Raising a lower bound with dressed operators: one C–H σ bond and one C–Se σ bond of methaneselenol with its C–H5 bond stretched to 1.25 Å

Methaneselenol (CH₄Se, SMILES C[SeH]), with its C–H5 bond stretched from 1.09 to 1.25 Å. Bond lengths in Å: C–Se 1.96. We keep 4 electrons in 4 localized RHF/def2-SVP orbitals, and freeze the other 40. Filled in the mean field: 1 = σ(C–Se), 2 = σ(C–H5). Empty: 3 = σ*(C–Se), 4 = σ*(C–H5).

Let a_p and b_p remove an up and a down electron from orbital p, and E_pq = a_p†a_q + b_p†b_q. Then H = Σ h_pq E_pq + ½ Σ (pq|rs) (E_pq E_rs − δ_qr E_ps) is defined by these rounded integrals, with h_pq = h_qp and (pq|rs) = (qp|rs) = (rs|pq). Any others are set to zero. That can drop small repulsion integrals, apart from their mean field, which we add to h. With that and the rounding, this H is only a model of the active space. Energies are in millihartree.
h11 = −1908, h22 = −1957, h33 = −1256, h44 = −1297, h12 = −127, h13 = −244, h14 = −42, h23 = −36, h24 = −153, h34 = −33
(11|11) = 566, (11|22) = 361, (11|33) = 482, (11|44) = 368, (22|22) = 639, (22|33) = 356, (22|44) = 595, (33|33) = 462, (33|44) = 367, (44|44) = 602
(12|12) = 15, (13|13) = 121, (14|14) = 15, (23|23) = 17, (24|24) = 154, (34|34) = 19
(11|12) = 20, (11|13) = 51, (11|14) = 4, (11|23) = 23, (11|24) = 83, (11|34) = 4, (22|12) = 20, (22|13) = 103, (22|14) = 24, (22|34) = 6, (33|12) = 14, (33|13) = 57, (33|23) = 15, (33|24) = 89, (33|34) = −2, (44|12) = 14, (44|13) = 111, (44|14) = 18, (44|23) = −2, (44|24) = −5
(12|13) = 10, (12|14) = 12, (12|23) = 13, (12|24) = 9, (12|34) = 13, (13|14) = 4, (13|24) = 46, (13|34) = −4, (14|23) = 11, (14|24) = −4, (14|34) = 15, (23|24) = 6, (23|34) = 15, (24|34) = −7

E₀ is the lowest energy of this finite-basis H for 4 electrons with total spin 0. ⟨H⟩ is linear in the moments γ_pq = ⟨E_pq⟩ and Γ(pq|rs) = ⟨E_pq E_rs⟩ − δ_qr γ_ps, the spin-free one- and two-electron reduced density matrices (RDMs). As H is real, we can take the state to be real, with γ_pq = γ_qp and Γ(pq|rs) = Γ(rs|pq) = Γ(qp|sr). Minimizing ⟨H⟩ over all values of the moments that meet a chosen set of necessary conditions is a semidefinite program, and gives a lower bound (the variational 2-RDM method, or bootstrap).

Our operators are the excitations E_pq, the triplet excitations M_pq = √6 b_p†a_q, the singlet pairs S_pq = b_q a_p + b_p a_q, the triplet pairs T_pq = √6 a_q a_p, the hole pairs S† and T†, and c_p = √2 a_p and c†. The square roots only clear fractions. Averaging a state over all directions of its spin leaves γ and Γ unchanged, so we always do so, for trial states too. Then γ and Γ determine the averages of our operators' products. Normal ordering gives
⟨E_pq†E_rs⟩ = δ_pr γ_qs + Γ(qp|rs)
⟨M_pq†M_rs⟩ = 3δ_pr γ_qs − Γ(qp|rs) − 2Γ(qs|rp)
⟨S_pq†S_rs⟩ = Γ(pr|qs) + Γ(ps|qr)
For holes, add 2δ_pq w_rs + 2δ_rs w_pq − δ_ps w_rq − δ_rq w_ps to each Γ(pq|rs), where w = δ − γ.

The N-representability conditions that we impose are:
- Sum rules, two for the number of electrons and one for the total spin: Σ γ_pp = 4, Σ_r Γ(pq|rr) = 3γ_pq and Σ_r Γ(pr|rq) = 0.
- Box bounds: 0 ≤ γ_pp ≤ 2, 0 ≤ Γ(pp|qq) ≤ 4, and any other γ is within ±1 and Γ within ±2.
- ⟨A†A⟩ ≥ 0 for each single operator A above.
- The square O†O has ⟨O†O⟩ ≥ 0 for every real combination O of the operators in a chosen basis, so that their moment matrix ⟨A†B⟩ is positive semidefinite. It has a block for each type of operator, and the constant 1 counts as type E. Complete blocks give the P (S, T), Q (S†, T†) and G (E, M) conditions.

This H is small enough to diagonalize, so we do that first. To make a trial state, we take the main kets of the exact lowest state, and optimize and round their amplitudes. This trial state, which we don't normalize, gives an upper bound. In its kets, pq creates the singlet pair a_p†b_q† + a_q†b_p†, and pp creates a_p†b_p†.
ψ = 500|11 22⟩ − 57|11 44⟩ − 50|22 33⟩ − 8|13 24⟩ + 7|12 34⟩ + 7|33 44⟩ − 5|11 33⟩ − 4|12 44⟩ − 4|22 44⟩ − 3|12 33⟩
Its energy is U ≈ −5144.966, and its correlation energy, counted from its first ket, is 34. The orbitals hold 1.98, 1.97, 0.02 and 0.03 electrons. By the gap we mean U minus the lower bound, and by a gain or loss a rise or fall of the lower bound. We also solve with complete blocks beforehand, and use that bound and E₀ to judge our progress and decide when to stop.

We start with these operators in the basis:
Complete blocks: S, T†
The bound is then −5242.8.

The solver's cost grows with the size of the moment matrix, so here we add dressed operators: fixed combinations of up to 6 terms, each of which takes only one row. To find candidates, we take the matrix that each block would have if it were complete, as 1 − θ times its value at the minimizer plus θ times its value in ψ. We search it for small submatrices with a negative eigenvalue, and round the lowest eigenvectors of the most promising. There are three ways to use each: imposing only its own square, adding it to the basis as one operator, so that it can mix with the others in its block, and adding each of its terms separately. Each way includes the one before. At each step we try each candidate as one operator, and keep the one that gains most. Afterwards we compare the three ways for the winner and a random sample of the others. Choices are made before rounding, and ties or very near ties are broken arbitrarily. Gains, losses and computed bounds follow from the rounded gaps, so a very small gain or loss shows as zero. Moments, matrix entries, weights and other diagnostics are each rounded from unrounded values, so they can disagree in the last digits, or show as zero when small. Numbers are computed in floating point unless they are called proved. Proved bounds are rounded outwards, and the windows between them come from the printed numbers, as do percentages. By the minimizer we mean the optimal moments, taken near their analytic centre if they aren't unique.

The dual solution is a certificate: it writes ⟨H⟩ as the bound plus nonnegative terms, such as weighted squares. A term's slack is its value in ψ, so the slacks add up to the gap and show where the bound, or ψ, falls short. In a tight certificate, an operator's square can therefore have a large weight only if the operator nearly annihilates ψ. A certificate's split into squares isn't unique, so squares that we quote in different places can come from different splits.

Step 1. The gap is 97.8. We try 4 candidates.
Terms with most slack, taking at most one from each block: the square of S44 + 0.98 S33 − 0.58 S24 + 0.57 S22 + … with weight 21 has 33; the square of T12† + 0.29 T23† − 0.22 T14† + 0.2 T24† + … with weight 90 has 15.
The minimizer has Γ(12|12) = −1.84 (0.00 in ψ; coefficient 15 in ⟨H⟩, counting every term with this moment), γ11 = 1.92, γ22 = 1.92, Γ(11|11) = 1.84 and Γ(22|22) = 1.85. For O = S11† + S22†,
⟨O†O⟩ = [4 − 4γ11 + 2Γ(11|11)] + [4 − 4γ22 + 2Γ(22|22)] + 4Γ(12|12) = 0.00 + 0.02 − 7.36 = −7.34, against 0.11 in ψ.
θ | O | ⟨O†O⟩ | in ψ | gain from its square | as one operator | as separate terms
0 | E12 + E21 | −3.5 | 0.06 | 22.5 | 22.5 | 22.5
0 | M12 − M21 | −11 | 0.2 | 23.6 | 23.6 | 23.6
0 | M12 − 0.9 M14 | −0.86 | 0.066 | 10.9 | 10.9 | 12.2
0 | S11† + S22† | −7.3 | 0.11 | 23.4 | 23.4 | 23.5
We keep M12 − M21. Since M21 puts an electron into the nearly full σ(C–H5), it nearly annihilates ψ, and its square averages to only 0.078 there.

If a square averages to −v at the minimizer, forcing it up to zero should raise the bound by about kv²/2, where k is its stiffness. A new operator often gains more than that, since it allows other squares too. One extra solve gives the stiffness of every square: 1/k = gᵀ(∇²Φ)⁻¹g, where g is the gradient of that average with respect to the independent moments, and Φ = −μ Σ log det is the interior-point solver's barrier, summed over the blocks and scalar inequalities, at the central path's point with μ = gap/200. These estimates can be a poor guide, so we leave them out of a step's table if that has an estimate far above the gap.

Step 2. The gap is 74.2. We try 13 candidates, and show 4.
The minimizer has Γ(11|24) = −0.37 (0.00 in ψ; coefficient 166 in ⟨H⟩) and Γ(12|22) = 0.20 (0.00 in ψ; coefficient 40 in ⟨H⟩). For A = M12, B = M14 and C = M22,
⟨A†A⟩ = 3γ22 − 2Γ(11|22) − Γ(12|21) = 0
⟨A†B⟩ = 3γ24 − 2Γ(11|24) − Γ(12|41) = 0.52, ⟨B†B⟩ = 3γ44 − 2Γ(11|44) − Γ(14|41) = 0.05
⟨A†C⟩ = −3Γ(12|22) = −0.60, ⟨B†C⟩ = −2Γ(12|24) − Γ(14|22) = 0.18, ⟨C†C⟩ = 3γ22 − 3Γ(22|22) = 0.19
So O = A − 0.7B + 0.7C has ⟨O†O⟩ = −1.6, against 0.06 in ψ.
θ | O | ⟨O†O⟩ | in ψ | k | kv²/2 | gain from its square | as one operator | as separate terms
0 | M12 − 0.7 M14 + 0.7 M22 | −1.6 | 0.06 | 0.92 | 1.2 | 0.6 | 1.2 | 15.1
0 | M12 − M14 | −1.0 | 0.07 | 38 | 19 | 9.7 | 10.1 | 11.7
0 | S12† − 0.9 S22† + 0.8 S11† + 0.7 S23† + 0.7 S24† | −2.4 | 0.08 | 0.42 | 1.2 | 0.7 | 0.7 | 27.1
0 | S22† − S24† | −0.67 | 0.056 | 62 | 14 | 9.1 | 9.1 | 9.1
We keep M12 − M14. Since M14 puts an electron into the nearly full σ(C–Se), it nearly annihilates ψ, and its square averages to only 0.0072 there.

Step 3. The gap is 64.1. We try 14 candidates, and show 5.
Slack in each block or other part of the certificate, leaving out any that rounds to zero: single operators 4, M 2, S 35, T† 23.
Terms with most slack: the square of T12† + 0.18 T34† − 0.17 T14† + 0.15 T23† + … with weight 93 has 16; the square of S34 + 0.86 S13 + 0.86 S23 + 0.67 S14 + … with weight 56 has 14.
The minimizer has Γ(13|22) = −0.37 (0.00 in ψ; coefficient 206 in ⟨H⟩), γ11 = 1.92, γ13 = −0.11, γ33 = 0.10, Γ(11|22) = 3.80, Γ(12|21) = −1.86, Γ(12|23) = −0.07, Γ(22|33) = 0.10 and Γ(23|32) = 0.03. For O = M21 − 0.9 M23,
⟨O†O⟩ = [3γ11 − 2Γ(11|22) − Γ(12|21)] + 0.81[3γ33 − 2Γ(22|33) − Γ(23|32)] − 1.8[3γ13 − Γ(12|23) − 2Γ(13|22)] = 0.02 + 0.06 − 0.86 = −0.78, against 0.084 in ψ.
θ | O | ⟨O†O⟩ | in ψ | k | kv²/2 | gain from its square | as one operator | as separate terms
0 | E11 − E21 − E22 − 0.9 E12 − 0.5 E13 | −4.4 | 0.15 | 0.22 | 2.1 | 1.8 | 1.8 | 10.3
0 | E12 − 0.8 E11 + 0.8 E22 | −1.6 | 0.08 | 1.3 | 1.7 | 1.6 | 1.6 | 3.0
0 | M21 − 0.9 M23 | −0.78 | 0.084 | 32 | 10 | 5.8 | 7.7 | 9.0
0 | M11 + M21 | −3.0 | 0.08 | 0.38 | 1.7 | 1.5 | 2.0 | 4.4
0 | S13† − 0.9 S11† | −0.56 | 0.037 | 47 | 7.4 | 5.6 | 5.6 | 6.1
We keep M21 − 0.9 M23.

Step 4. The gap is 56.4. We try 14 candidates, and show 5.
The minimizer has Γ(12|13) = −0.135 (0.00 in ψ; coefficient 20 in ⟨H⟩), γ11 = 1.92, γ22 = 1.92, γ33 = 0.08, Γ(11|11) = 1.89, Γ(22|33) = 0.04 and Γ(23|32) = 0.01. For O = S23† + 0.9 S11†,
⟨O†O⟩ = [2 − γ22 − γ33 + Γ(22|33) + Γ(23|32)] + 0.81[4 − 4γ11 + 2Γ(11|11)] + 3.6Γ(12|13) = 0.05 + 0.08 − 0.49 = −0.36, against 0.058 in ψ.
θ | O | ⟨O†O⟩ | in ψ | k | kv²/2 | gain from its square | as one operator | as separate terms
0.7 | E13 + E24 + 0.3 E42 + 0.2 E31 | −0.69 | 0.046 | 230 | 55 | 30.3 | 30.3 | 31.4
0.7 | M13 − 0.9 M21 − 0.8 M12 + 0.5 M24 − 0.1 M31 | −1.6 | 0.12 | 5.7 | 7.3 | 5.7 | 8.5 | 10.6
0.7 | M13 − M21 − 0.9 M12 | −1.2 | 0.17 | 3.6 | 2.6 | 2.8 | 7.3 | 7.3
0 | S23† + 0.9 S11† | −0.36 | 0.058 | 12 | 0.8 | 0.9 | 0.9 | 0.9
0.7 | S11† + 0.8 S23† + 0.1 S33† | −0.44 | 0.017 | 16 | 1.5 | 1.6 | 1.6 | 3.3
We keep E13 + E24 + 0.3 E42 + 0.2 E31. To see why E13 and E31 go together, note that E13|22 33⟩ = E31|11 22⟩. These kets have amplitudes −50 and 500 in ψ, so they cancel in E13 + 0.1 E31. Its square averages to 0.0042 in ψ, against 0.024 for E13 alone.

Step 5. The gap is 26.13. We try 14 candidates, and show 6.
Slack by part: single operators 1.6, E 3.0, M 4.1, S 15.1, T† 2.3.
The off-diagonal moments that lower the minimizer's energy most, relative to ψ, are Γ(13|13) = −0.30 (−0.20 in ψ; coefficient 121 in ⟨H⟩), Γ(24|24) = −0.29 (−0.22 in ψ; coefficient 154 in ⟨H⟩) and Γ(13|24) = −0.16 (−0.09 in ψ; coefficient 92 in ⟨H⟩).
The minimizer has Γ(12|13) = −0.13 (0.00 in ψ; coefficient 20 in ⟨H⟩) and Γ(12|42) = −0.12 (0.00 in ψ; coefficient 18 in ⟨H⟩). For A = S11†, B = S22†, C = S23† and D = S14†,
⟨A†A⟩ = 4 − 4γ11 + 2Γ(11|11) = 0.03
⟨A†B⟩ = 2Γ(12|12) = 0.01, ⟨B†B⟩ = 4 − 4γ22 + 2Γ(22|22) = 0.02
⟨A†C⟩ = 2Γ(12|13) = −0.25, ⟨B†C⟩ = −2γ23 + 2Γ(22|23) = 0.13, ⟨C†C⟩ = 2 − γ22 − γ33 + Γ(22|33) + Γ(23|32) = 0.02
⟨A†D⟩ = −2γ14 + 2Γ(11|14) = 0.12, ⟨B†D⟩ = 2Γ(12|42) = −0.25, ⟨C†D⟩ = Γ(12|43) + Γ(13|42) = −0.03, ⟨D†D⟩ = 2 − γ11 − γ44 + Γ(11|44) + Γ(14|41) = 0.03
So O = A − B + C − 0.9D has ⟨O†O⟩ = −1.3, against 0.12 in ψ.
θ | O | ⟨O†O⟩ | in ψ | k | kv²/2 | gain from its square | as one operator | as separate terms
0 | E13 + 0.9 E12 + 0.9 E21 + 0.9 E24 + 0.3 E31 + 0.3 E42 | −0.83 | 0.15 | 14 | 4.8 | 3.59 | 4.39 | 11.69
0 | M12 + M21 − 0.9 M13 − 0.8 M24 | −1.9 | 0.24 | 3.1 | 5.6 | 3.92 | 4.58 | 7.81
0.7 | M13 − 0.9 M21 − 0.8 M12 + 0.6 M24 − 0.1 M31 | −1.5 | 0.13 | 5.4 | 6.1 | 4.31 | 5.43 | 8.57
0 | S11† + S23† | −0.46 | 0.065 | 10 | 1.1 | 0.99 | 0.99 | 0.99
0 | S11† − S22† + S23† − 0.9 S14† | −1.3 | 0.12 | 8.0 | 6.8 | 4.67 | 4.67 | 7.28
0 | S13† + 0.8 S12† | −0.22 | 0.007 | 89 | 2.2 | 2.07 | 2.07 | 2.65
We keep M13 − 0.9 M21 − 0.8 M12 + 0.6 M24 − 0.1 M31. Note that M13|22 33⟩ = −M31|11 22⟩. These kets have amplitudes −50 and 500 in ψ, so they cancel in M13 − 0.1 M31. Its square averages to 0.0014 in ψ, against 0.061 for M13 alone.

Step 6. The gap is 20.70. We try 14 candidates, and show 5.
Terms with most slack: the square of S13 + 0.97 S24 + 0.94 S14 − 0.8 S33 + … with weight 34 has 5; the square of M12 − 0.6 M21 − 0.51 M14 + 0.22 M23 + … with weight 29 has 3.0.
The minimizer has Γ(22|23) = 0.144 (0.00 in ψ; coefficient 0 in ⟨H⟩), γ22 = 1.96, γ23 = 0.061, γ33 = 0.05, Γ(22|22) = 1.94, Γ(22|33) = 0.06 and Γ(23|32) = −0.04. For O = M22 + M23,
⟨O†O⟩ = [3γ22 − 3Γ(22|22)] + [3γ33 − 2Γ(22|33) − Γ(23|32)] + 2[3γ23 − 3Γ(22|23)] = 0.06 + 0.07 − 0.50 = −0.37, against 0.016 in ψ.
θ | O | ⟨O†O⟩ | in ψ | k | kv²/2 | gain from its square | as one operator | as separate terms
0.7 | E12 − 0.7 E11 + 0.7 E22 | −0.74 | 0.063 | 0.36 | 0.10 | 0.06 | 0.10 | 0.10
0.7 | M11 + M12 − M22 + 0.9 M21 | −6.5 | 0.13 | 0.0055 | 0.12 | 0.07 | 2.34 | 3.39
0 | M12 − M22 | −1.8 | 0.08 | 0.080 | 0.13 | 0.07 | 2.29 | 2.62
0 | M22 + M23 | −0.37 | 0.016 | 18 | 1.2 | 0.84 | 2.18 | 2.62
0 | S12† − 0.7 S11† + 0.7 S22† | −1.6 | 0.04 | 0.091 | 0.12 | 0.06 | 0.06 | 0.07
We keep M11 + M12 − M22 + 0.9 M21.

Step 7. The gap is 18.36. We try 14 candidates, and show 6.
Slack by part: single operators 1.3, E 3.0, M 5.1, S 6.6, T† 2.4.
Off the diagonal, the energy is lowered most by Γ(13|13) = −0.30 (−0.20 in ψ; coefficient 121 in ⟨H⟩), Γ(24|24) = −0.28 (−0.22 in ψ; coefficient 154 in ⟨H⟩), Γ(13|24) = −0.18 (−0.09 in ψ; coefficient 92 in ⟨H⟩) and γ13 = 0.015 (0.000 in ψ; coefficient −488 in ⟨H⟩).
The minimizer has Γ(22|24) = 0.025 (0.000 in ψ; coefficient 0 in ⟨H⟩) and Γ(22|22) = 1.935 (1.968 in ψ). For A = S22†, B = S24† and C = S44†,
⟨A†A⟩ = 4 − 4γ22 + 2Γ(22|22) = 0.04
⟨A†B⟩ = −2γ24 + 2Γ(22|24) = 0.06, ⟨B†B⟩ = 2 − γ22 − γ44 + Γ(22|44) + Γ(24|42) = 0.00
⟨A†C⟩ = 2Γ(24|24) = −0.56, ⟨B†C⟩ = −2γ24 + 2Γ(24|44) = 0.00, ⟨C†C⟩ = 4 − 4γ44 + 2Γ(44|44) = 3.92
So O = A − 0.7B + 0.1C has ⟨O†O⟩ = −0.12, against 0.003 in ψ.
θ | O | ⟨O†O⟩ | in ψ | k | kv²/2 | gain from its square | as one operator | as separate terms
0.7 | E23 − 0.8 E22 + 0.75 E11 + 0.6 E33 − 0.6 E44 | −0.14 | 0.015 | 82 | 0.80 | 0.87 | 0.97 | 2.75
0.7 | M24 + 0.6 M12 + 0.5 M22 − 0.3 M13 − 0.1 M42 | −0.26 | 0.024 | 16 | 0.54 | 0.61 | 1.70 | 3.74
0 | S22† − 0.5 S14† − 0.4 S24† − 0.3 S23† + 0.1 S44† | −0.20 | 0.009 | 43 | 0.86 | 0.83 | 0.83 | 5.24
0.7 | S22† − 0.6 S14† + 0.1 S44† | −0.14 | 0.008 | 48 | 0.47 | 0.48 | 0.48 | 0.64
0 | S22† − 0.7 S24† + 0.1 S44† | −0.12 | 0.003 | 360 | 2.6 | 4.93 | 4.93 | 5.23
0 | S22† + 0.1 S44† | −0.037 | 0.0012 | 1000 | 0.68 | 0.51 | 0.51 | 0.63
We keep S22† − 0.7 S24† + 0.1 S44†. Note that S22†|11 44⟩ = S44†|11 22⟩. These kets have amplitudes −57 and 500 in ψ, so they cancel in S22† + 0.11 S44†. Its square averages to 0.00050 in ψ, against 0.052 for S22† alone.

Step 8. The gap is 13.43. We try 13 candidates, and show 5.
Slack by part: single operators 1.4, E 3.2, M 3.1, S 3.7, S† 0.2, T† 1.8.
The minimizer has Γ(12|23) = −0.04 (0.00 in ψ; coefficient 26 in ⟨H⟩) and Γ(11|13) = 0.030 (0.000 in ψ; coefficient 102 in ⟨H⟩). For A = M13, B = M22, C = M11 and D = M31,
⟨A†A⟩ = 3γ33 − 2Γ(11|33) − Γ(13|31) = 0.083
⟨A†B⟩ = −2Γ(12|23) − Γ(13|22) = 0.080, ⟨B†B⟩ = 3γ22 − 3Γ(22|22) = 0.05
⟨A†C⟩ = 3γ13 − 3Γ(11|13) = −0.08, ⟨B†C⟩ = −Γ(11|22) − 2Γ(12|21) = −0.07, ⟨C†C⟩ = 3γ11 − 3Γ(11|11) = 0.06
⟨A†D⟩ = −3Γ(13|13) = 0.75, ⟨B†D⟩ = −2Γ(12|23) − Γ(13|22) = 0.08, ⟨C†D⟩ = −3Γ(11|13) = −0.09, ⟨D†D⟩ = 3γ11 − 2Γ(11|33) − Γ(13|31) = 5.90
So O = A − 0.4B + 0.3C − 0.1D has ⟨O†O⟩ = −0.078, against 0.0049 in ψ.
θ | O | ⟨O†O⟩ | in ψ | k | kv²/2 | gain from its square | as one operator | as separate terms
0 | E13 − 0.5 E11 + 0.5 E22 + 0.5 E44 + 0.1 E31 + 0.1 E42 | −0.069 | 0.017 | 680 | 1.6 | 1.67 | 1.74 | 5.26
0.7 | E13 − 0.7 E11 + 0.7 E22 + 0.7 E44 − 0.5 E33 + 0.1 E31 | −0.10 | 0.007 | 380 | 1.9 | 1.69 | 2.82 | 4.10
0 | M13 − 0.4 M22 + 0.3 M11 − 0.1 M31 | −0.078 | 0.0049 | 350 | 1.1 | 0.99 | 1.52 | 3.60
0.7 | M13 + 0.3 M11 − 0.3 M22 − 0.2 M24 − 0.1 M31 | −0.083 | 0.0034 | 280 | 1.0 | 0.87 | 1.41 | 3.60
0 | S11† − 0.5 S13† + 0.4 S22† + 0.1 S33† + 0.1 S44† | −0.12 | 0.010 | 320 | 2.3 | 1.85 | 2.20 | 3.00
We keep E13 − 0.7 E11 + 0.7 E22 + 0.7 E44 − 0.5 E33 + 0.1 E31. The sum E11 + E33 counts the electrons in σ(C–Se) and σ*(C–Se) together, and that number fluctuates much less than its parts: its variance is 0.00083 in ψ, against 0.043 for E33 alone.

Step 9. The gap is 10.61. We try 15 candidates, and show 5.
Terms with most slack: the square of E13 + 0.68 E24 − 0.22 E11 + 0.22 E22 + … with weight 110 has 1.9; the square of T14† + 0.9 T24† + 0.78 T13† + 0.78 T23† + … with weight 32 has 1.5; the square of S33 + 0.69 S24 + 0.68 S34 + 0.38 S44 + … with weight 68 has 1.4.
Off the diagonal, the energy is lowered most by Γ(11|24) = −0.05 (0.00 in ψ; coefficient 166 in ⟨H⟩), Γ(13|13) = −0.26 (−0.20 in ψ; coefficient 121 in ⟨H⟩), γ13 = 0.012 (0.000 in ψ; coefficient −488 in ⟨H⟩) and Γ(24|24) = −0.257 (−0.225 in ψ; coefficient 154 in ⟨H⟩).
The minimizer has Γ(12|13) = −0.020 (0.000 in ψ; coefficient 20 in ⟨H⟩) and Γ(11|11) = 1.960 (1.974 in ψ). For A = S11†, B = S23† and C = S33†,
⟨A†A⟩ = 4 − 4γ11 + 2Γ(11|11) = 0.043
⟨A†B⟩ = 2Γ(12|13) = −0.039, ⟨B†B⟩ = 2 − γ22 − γ33 + Γ(22|33) + Γ(23|32) = 0.00
⟨A†C⟩ = 2Γ(13|13) = −0.52, ⟨B†C⟩ = −2γ23 + 2Γ(23|33) = 0.07, ⟨C†C⟩ = 4 − 4γ33 + 2Γ(33|33) = 3.93
So O = A + 0.6B + 0.1C has ⟨O†O⟩ = −0.060, against 0.0094 in ψ.
θ | O | ⟨O†O⟩ | in ψ | k | kv²/2 | gain from its square | as one operator | as separate terms
0 | E13 + 0.8 E12 + 0.4 E21 − 0.4 E24 + 0.4 E34 + 0.1 E31 | −0.078 | 0.016 | 120 | 0.37 | 0.48 | 0.95 | 3.63
0.7 | E13 + 0.5 E12 + 0.5 E23 + 0.3 E34 + 0.1 E31 + 0.05 E42 | −0.049 | 0.0034 | 880 | 1.1 | 1.25 | 1.80 | 3.78
0 | M22 + 0.7 M11 | −0.036 | 0.0050 | 2400 | 1.6 | 1.83 | 1.98 | 2.61
0 | S11† + 0.6 S23† + 0.1 S33† | −0.060 | 0.0094 | 200 | 0.36 | 0.28 | 0.32 | 0.96
0.7 | S11† + 0.5 S24† + 0.1 S33† | −0.048 | 0.0014 | 640 | 0.74 | 0.41 | 0.87 | 1.29
We keep M22 + 0.7 M11.

Step 10. The gap is 8.63. We try 13 candidates, and show 5.
The minimizer has Γ(12|12) = −0.022 (0.004 in ψ; coefficient 15 in ⟨H⟩). For A = S11†, B = S22†, C = S33† and D = S44†,
⟨A†A⟩ = 4 − 4γ11 + 2Γ(11|11) = 0.056
⟨A†B⟩ = 2Γ(12|12) = −0.043, ⟨B†B⟩ = 4 − 4γ22 + 2Γ(22|22) = 0.078
⟨A†C⟩ = 2Γ(13|13) = −0.49, ⟨B†C⟩ = 2Γ(23|23) = −0.08, ⟨C†C⟩ = 4 − 4γ33 + 2Γ(33|33) = 3.94
⟨A†D⟩ = 2Γ(14|14) = −0.08, ⟨B†D⟩ = 2Γ(24|24) = −0.52, ⟨C†D⟩ = 2Γ(34|34) = 0.02, ⟨D†D⟩ = 4 − 4γ44 + 2Γ(44|44) = 3.93
So O = A + 0.9B + 0.1C + 0.1D has ⟨O†O⟩ = −0.10, against 0.001 in ψ.
θ | O | ⟨O†O⟩ | in ψ | k | kv²/2 | gain from its square | as one operator | as separate terms
0.7 | E13 + 0.4 E21 + 0.3 E12 + 0.3 E43 + 0.1 E31 + 0.05 E42 | −0.049 | 0.0055 | 670 | 0.80 | 0.84 | 0.92 | 2.82
0.7 | M11 − 0.9 M23 + 0.03 M41 | −0.080 | 0.010 | 69 | 0.22 | 0.32 | 0.67 | 0.69
0 | S13† + 0.9 S12† | −0.058 | 0.0081 | 140 | 0.24 | 0.36 | 0.47 | 0.54
0 | S11† + 0.9 S22† + 0.1 S33† + 0.1 S44† | −0.10 | 0.001 | 330 | 1.7 | 0.86 | 0.96 | 1.52
0 | S11† + 0.7 S23† + 0.1 S33† | −0.057 | 0.013 | 160 | 0.26 | 0.26 | 0.26 | 1.02
We keep S11† + 0.9 S22† + 0.1 S33† + 0.1 S44†. Note that S11†|22 33⟩ = S33†|11 22⟩. These kets have amplitudes −50 and 500 in ψ, so they cancel in S11† + 0.1 S33†. Its square averages to 0.00028 in ψ, against 0.040 for S11† alone.

Step 11. The gap is 7.67. We try 15 candidates, and show 5.
Terms with most slack: the square of E13 + 0.71 E24 + 0.21 E42 − 0.2 E11 + … with weight 104 has 2.0; the square of T14† + 0.79 T23† + 0.79 T24† + 0.53 T13† + … with weight 30 has 1.5.
θ | O | ⟨O†O⟩ | in ψ | k | kv²/2 | gain from its square | as one operator | as separate terms
0 | E13 + 0.9 E12 − 0.5 E24 + 0.5 E34 + 0.1 E31 | −0.051 | 0.012 | 210 | 0.27 | 0.42 | 0.67 | 2.45
0.7 | E13 + 0.4 E12 + 0.3 E23 + 0.3 E34 + 0.1 E31 + 0.05 E42 | −0.027 | 0.0023 | 1900 | 0.69 | 1.08 | 1.42 | 2.54
0.7 | E13 + 0.2 E12 + 0.1 E31 + 0.05 E42 | −0.015 | 0.0012 | 8500 | 1.0 | 1.12 | 1.46 | 2.28
0.7 | M13 − 0.9 M11 + 0.5 M23 − 0.1 M31 | −0.068 | 0.010 | 130 | 0.30 | 0.44 | 0.94 | 1.07
0.7 | S12† + 0.9 S13† + 0.05 S34† | −0.046 | 0.0043 | 190 | 0.20 | 0.38 | 0.83 | 0.92
We keep E13 + 0.2 E12 + 0.1 E31 + 0.05 E42.

Step 12. The gap is 6.21. We try 12 candidates, and show 4.
Slack by part: single operators 0.7, E 1.0, M 1.0, S 1.9, S† 0.3, T† 1.3.
The minimizer has Γ(12|42) = 0.029 (0.000 in ψ; coefficient 18 in ⟨H⟩), γ22 = 1.965, γ44 = 0.034, Γ(12|21) = −1.951, Γ(12|24) = 0, Γ(24|24) = −0.26 and Γ(24|42) = 0.000. For O = E24 − 0.8 E12 + 0.1 E42,
⟨O†O⟩ = [γ44 + Γ(24|42)] + 0.64[γ22 + Γ(12|21)] + 0.01[γ22 + Γ(24|42)] − 1.6Γ(12|42) + 0.2Γ(24|24) − 0.16Γ(12|24) = 0.034 + 0.009 + 0.020 − 0.046 − 0.052 + 0.000 = −0.035, against 0.020 in ψ.
θ | O | ⟨O†O⟩ | in ψ | k | kv²/2 | gain from its square | as one operator | as separate terms
0 | E24 − 0.8 E12 + 0.1 E42 | −0.035 | 0.020 | 200 | 0.12 | 0.12 | 0.35 | 0.82
0.7 | M24 + 0.7 M13 + 0.4 M12 − 0.14 M42 − 0.1 M31 | −0.14 | 0.013 | 55 | 0.54 | 0.40 | 0.50 | 0.92
0.7 | S22† − 0.6 S14† + 0.1 S44† | −0.062 | 0.0083 | 130 | 0.25 | 0.23 | 0.26 | 0.67
0 | S11† + 0.1 S33† | −0.016 | 0.0003 | 1300 | 0.17 | 0.18 | 0.20 | 0.40
We keep M24 + 0.7 M13 + 0.4 M12 − 0.14 M42 − 0.1 M31. Note that M24|11 44⟩ = −M42|11 22⟩. These kets have amplitudes −57 and 500 in ψ, so they cancel in M24 − 0.11 M42. Its square averages to 0.0017 in ψ, against 0.079 for M24 alone.

Step 13. The gap is 5.71. We try 13 candidates, and show 4.
Terms with most slack: the square of T14† + 0.98 T24† + 0.88 T23† + 0.77 T13† + … with weight 24 has 1.3; the square of E13 + 0.28 E24 + 0.13 E31 − 0.12 E11 + … with weight 245 has 0.8; the square of S34 + 0.92 S44 + 0.83 S33 + 0.3 S13 + … with weight 45 has 0.8.
The minimizer has Γ(11|11) = 1.962 (1.974 in ψ) and Γ(13|13) = −0.229 (−0.198 in ψ; coefficient 121 in ⟨H⟩). For A = S11† and B = S33†,
⟨A†A⟩ = 4 − 4γ11 + 2Γ(11|11) = 0.037
⟨A†B⟩ = 2Γ(13|13) = −0.46, ⟨B†B⟩ = 4 − 4γ33 + 2Γ(33|33) = 3.94
So O = A + 0.1B has ⟨O†O⟩ = −0.016, against 0.0003 in ψ.
θ | O | ⟨O†O⟩ | in ψ | k | kv²/2 | gain from its square | as one operator | as separate terms
0 | E43 + 0.9 E21 − 0.3 E12 | −0.022 | 0.016 | 1400 | 0.34 | 0.35 | 0.39 | 0.60
0.7 | E12 − E43 + 0.9 E34 − 0.8 E21 + 0.5 E23 | −0.076 | 0.020 | 270 | 0.78 | 0.81 | 0.87 | 1.19
0 | S11† + 0.1 S33† | −0.016 | 0.0003 | 1300 | 0.17 | 0.10 | 0.18 | 0.39
0 | S22† − 0.7 S11† + 0.5 S13† + 0.1 S44† − 0.05 S33† | −0.044 | 0.0019 | 660 | 0.64 | 0.31 | 0.33 | 0.77
We keep E12 − E43 + 0.9 E34 − 0.8 E21 + 0.5 E23.

Step 14. The gap is 4.84. We try 13 candidates, and show 6.
The minimizer has Γ(22|22) = 1.956 (1.968 in ψ) and Γ(24|24) = −0.26 (−0.22 in ψ; coefficient 154 in ⟨H⟩). For A = S22† and B = S44†,
⟨A†A⟩ = 4 − 4γ22 + 2Γ(22|22) = 0.058
⟨A†B⟩ = 2Γ(24|24) = −0.523, ⟨B†B⟩ = 4 − 4γ44 + 2Γ(44|44) = 3.93
So O = A + 0.13B has ⟨O†O⟩ = −0.012, against 0.0014 in ψ.
θ | O | ⟨O†O⟩ | in ψ | k | kv²/2 | gain from its square | as one operator | as separate terms
0 | M13 − 0.2 M24 − 0.1 M31 | −0.018 | 0.0009 | 1200 | 0.19 | 0.11 | 0.17 | 0.46
0.7 | M13 − 0.1 M24 − 0.1 M31 | −0.018 | 0.0004 | 1400 | 0.23 | 0.12 | 0.21 | 0.46
0 | M13 − 0.1 M31 | −0.015 | 0.0014 | 1600 | 0.18 | 0.10 | 0.22 | 0.41
0 | S11† + 0.1 S33† | −0.023 | 0.0003 | 1000 | 0.26 | 0.16 | 0.35 | 0.39
0 | S11† − 0.6 S22† − 0.4 S24† + 0.1 S33† − 0.1 S44† | −0.056 | 0.0070 | 170 | 0.27 | 0.15 | 0.44 | 0.55
0 | S22† + 0.13 S44† | −0.012 | 0.0014 | 4100 | 0.30 | 0.31 | 0.47 | 0.51
We keep S22† + 0.13 S44†.

Step 15. The gap is 4.37. We try 11 candidates, and show 5.
Slack by part: single operators 0.20, E 1.32, M 0.53, S 1.34, S† 0.16, T† 0.82.
The minimizer has Γ(13|41) = −0.009 (0.001 in ψ; coefficient 8 in ⟨H⟩) and Γ(11|12) = −0.004 (0.002 in ψ; coefficient 40 in ⟨H⟩). For A = M11, B = M44, C = M34 and D = M12,
⟨A†A⟩ = 3γ11 − 3Γ(11|11) = 0.016
⟨A†B⟩ = −Γ(11|44) − 2Γ(14|41) = 0.007, ⟨B†B⟩ = 3γ44 − 3Γ(44|44) = 0
⟨A†C⟩ = −Γ(11|34) − 2Γ(13|41) = 0.020, ⟨B†C⟩ = −3Γ(34|44) = −0.012, ⟨C†C⟩ = 3γ44 − 2Γ(33|44) − Γ(34|43) = 0.070
⟨A†D⟩ = 3γ12 − 3Γ(11|12) = 0.018, ⟨B†D⟩ = −Γ(12|44) − 2Γ(14|42) = −0.003, ⟨C†D⟩ = −Γ(12|43) − 2Γ(13|42) = −0.040, ⟨D†D⟩ = 3γ22 − 2Γ(11|22) − Γ(12|21) = 0.06
So O = A − B − 0.7C − 0.6D has ⟨O†O⟩ = −0.046, against 0.053 in ψ.
θ | O | ⟨O†O⟩ | in ψ | k | kv²/2 | gain from its square | as one operator | as separate terms
0 | E14 + 0.7 E13 + 0.1 E31 | −0.010 | 0.0035 | 2500 | 0.13 | 0.11 | 0.27 | 0.32
0 | E24 + 0.1 E42 + 0.07 E31 | −0.0081 | 0.0019 | 9700 | 0.32 | 0.23 | 0.93 | 1.22
0 | M11 − M44 − 0.7 M34 − 0.6 M12 | −0.046 | 0.053 | 120 | 0.13 | 0.15 | 0.18 | 0.35
0.7 | M13 − 0.9 M24 − 0.6 M14 + 0.1 M42 − 0.09 M31 + 0.03 M32 | −0.022 | 0.0024 | 200 | 0.05 | 0.05 | 0.16 | 0.35
0.7 | S11† + 0.8 S12† + 0.1 S33† + 0.05 S34† | −0.023 | 0.0007 | 270 | 0.07 | 0.05 | 0.08 | 0.30
We keep E24 + 0.1 E42 + 0.07 E31.

With 15 dressed operators, the bound is −5148.41 and the gap is 3.44. We stop here to keep the program small. The operators' squares alone would leave a gap of 13.52, and their separate terms (28 operators) would leave 1.923.
For comparison, a greedy search with up to 15 plain operators picks these, with the gap after each: M12 and M21 → 74.2; M14 → 62.5; M23 → 55.1; E13, E24, E31 and E42 → 24.69; E21 → 17.60; E12 → 13.85; E14 → 12.31; E44 → 11.14; E11 and E22 → 8.78; the constant → 6.65.

Completing every block, which gives all of P, Q and G, would leave a gap of 1.030. Adding the T1 and T2 conditions as well, ⟨O†O + OO†⟩ ≥ 0 for every cubic O, would leave 0.142.

The sum-of-squares certificate for the conditions that we chose, rounded to rational numbers and verified in exact arithmetic, proves E₀ ≥ −5148.41. These are some of its main squares:
weight | operator | slack
176 | T13† + 0.15 T12† + 0.12 T23† + 0.12 T24† + … | 0.26
92 | S34 + 0.21 S23 + 0.16 S14 − 0.07 S24 + … | 0.51
86 | S44 − 0.19 S24 + 0.17 S33 + 0.13 S22 + … | 0.10
83 | S33 + 0.11 S11 + 0.08 S23 − 0.06 S14 + … | 0.09
18 | M24 + 0.77 M13 + 0.28 M23 − 0.13 M21 + … | 0.07
1.7 | M14 + 0.97 M11 − 0.97 M22 + 0.78 M13 + … | 0.12

With the trial state, we have proved −5148.41 ≤ E₀ ≤ −5144.96, a window of 3.45, or 10% of ψ's correlation energy. Our earlier diagonalization gave E₀ ≈ −5145.11, so the lower bound is off by 3.30 and the upper by 0.15.